Diamagnetism and the Landau bound combined

(a) A particle in the plane has H = Π² + V, where Π = p − A and ħ = 2m = 1. The field curl A is B = r²/2 + 2, and V = r. Enclose its lowest energy E₀ over all angular momenta.
(b) As in (a), with B = 2r² + 2.

Bounds are rounded outwards (lower ones down, upper ones up). Gaps and percentages come from the rounded numbers as printed.

(a) As [Π₁, Π₂] = iB, Π² − B is a square. By the diamagnetic inequality also Π² ≥ div W − W² for any radial field W, with div W = W′ + W/r. Mixing them in shares θ and 1 − θ gives H ≥ U = V + θB + (1 − θ)(div W − W²).

θ = 1 has U = r²/2 + r + 2, and so E₀ ≥ 2.

θ = 0 with W = 1 has
  U = r + (1/r − 1) = r − 1 + 1/r
  r(U − 1) = r² − 2r + 1 = (r − 1)² ≥ 0
so E₀ ≥ 1.

θ = 3/4 with W = 6r/5 + 3/5 has
  U = r + (3/4)(r²/2 + 2) + (1/4)(−36r²/25 − 36r/25 + 51/25 + 3/(5r)) = 3r²/200 + 16r/25 + 201/100 + 3/(20r)
  r(U − 21/8) = 3r³/200 + 16r²/25 − 123r/200 + 3/20 = (5043/8000)(r − 20/41)² + 3r³/200 + 77r²/8000 ≥ 0
so E₀ ≥ 21/8 = 2.625.

Upper bound. Take A azimuthal, of size r³/8 + r. Radial states see the potential r⁶/64 + r⁴/4 + r² + r. The state ψ = e^(−a²r²/2) has ⟨rⁿ⁺²⟩/⟨rⁿ⟩ = (n + 2)/(2a²) and ⟨r⟩ = √π/(2a), and kinetic energy a². So ⟨H⟩ = a² + 3/(32a⁶) + 1/(2a⁴) + 1/a² + √π/(2a), which has a minimum near a = 1.23, and a = 5/4 gives E₀ ≤ 25/16 + 384/15625 + 128/625 + 16/25 + 2√π/5 < 3.141.

So 2.625 ≤ E₀ ≤ 3.141, a gap of 21% of ⟨Π²⟩ (2.41). Numerically (uncertified) E₀ ≈ 3.1368. On the same scale the lower bounds 2.000, 1.000 and 2.625 miss it by 47%, 89% and 21%, and the upper by 0.17%.

(b) θ = 1 has U = 2r² + r + 2, and so E₀ ≥ 2.

θ = 0 with W = 1 has
  U = r + (1/r − 1) = r − 1 + 1/r
  r(U − 1) = r² − 2r + 1 = (r − 1)² ≥ 0
so E₀ ≥ 1.

θ = 3/4 with W = 7r/3 + 1/3 has
  U = r + (3/4)(2r² + 2) + (1/4)(−49r²/9 − 14r/9 + 41/9 + 1/(3r)) = 5r²/36 + 11r/18 + 95/36 + 1/(12r)
  r(U − 167/54) = 5r³/36 + 11r²/18 − 49r/108 + 1/12 = (r − 1/3)²(5r/36 + 19/27) + 5/972 ≥ 0
so E₀ ≥ 167/54 > 3.092.

Upper bound. Take A azimuthal, of size r³/2 + r. Radial states see the potential r⁶/4 + r⁴ + r² + r. The state ψ = e^(−a²r²/2) has ⟨rⁿ⁺²⟩/⟨rⁿ⟩ = (n + 2)/(2a²) and ⟨r⟩ = √π/(2a), and kinetic energy a². So ⟨H⟩ = a² + 3/(2a⁶) + 2/a⁴ + 1/a² + √π/(2a), which has a minimum near a = 1.46, and a = 3/2 gives E₀ ≤ 9/4 + 32/243 + 32/81 + 4/9 + √π/3 = 3131/972 + √π/3 < 3.813.

So 3.092 ≤ E₀ ≤ 3.813, a gap of 23% of ⟨Π²⟩ (3.15). Numerically (uncertified) E₀ ≈ 3.7744. On the same scale the lower bounds 2.000, 1.000 and 3.092 miss it by 56%, 88% and 22%, and the upper by 1.2%.